Ground state of 5 particles with the Riesz repulsion 1/r² in a hard-walled disc

5 identical classical particles are confined to the disc ρ ≤ 1 in 2 dimensions. Each of the 10 pairs adds v = 1/r², with r the straight-line distance. Enclose the lowest energy E₀ over all configurations.

Bounds are rounded outwards (lower ones down, upper ones up) after allowing for numerical error, which can move even a round value. Gaps come from the printed bounds.

The tangent in r² at r = 1.58 gives v ≥ 0.80115 − 0.16047r² (rounded outwards). All points lie in a ball of squared radius 1, so Σ_pairs r² ≤ 25, and E₀ ≥ 3.99. A regular 5-gon at ρ = 1 has the distances 1.176, 1.902. Unrounded, they give v = 0.724, 0.276, so E₀ ≤ 5.00001.

The best of 600 numerical descents (5 mirror lines), with its particles grouped by ρ, and with distances and energies from the unrounded positions:
particles | ρ | azimuths φ (°) | nearest r | Σv within
5 | 1 | 0 72 144 216 288 | 1.176 | 5.00000
The total, verified and rounded up, gives E₀ ≤ 5.00001.

Let K(x, x′) = Σ_m K_m(ρ, ρ′) cos m(φ − φ′). If each K_m is a positive semidefinite form in a few functions of ρ, then Σ_ij K, with i = j included, is a sum of squares. Subtracting it and sharing the one-body terms among the pairs gives E₀ ≥ 10 min [v − 2K(x, x′) + W(x) + W(x′)] with W = −K(x, x)/4. With functions adapted to the trial configuration above, a semidefinite program picks K at sampled positions, and the minimum is then bounded rigorously on small cells that cover all positions. Its dual, the relaxed optimum, is a pair distribution that no configuration need have. The table gives its (uncertified) particle count and mean ρ. Gaps are relative to 5a|v′(a)| = 7.18, with a = 1.18 the median nearest distance.
functions for m = 0, 1, … | relaxed optimum | lower bound | gap | seconds
2 1 | 5 at 1 | 3.99 | 14% | 5.5
3 1 1 1 | 5 at 1 | 4.99980 | 0.0029% | 6.4

A harmonic costs nothing on a thin ring where its own sum vanishes. On the trial's largest row, the unrounded angles give Σ_ij cos m(φ − φ′) = 0 for m = 1 to 3. Most of the best kernel's gap of 0.00021 is lost in passing from sampled positions to whole cells.

In all, 4.99980 ≤ E₀ ≤ 5.00001, a gap of 0.0029% against the tangent's 14%.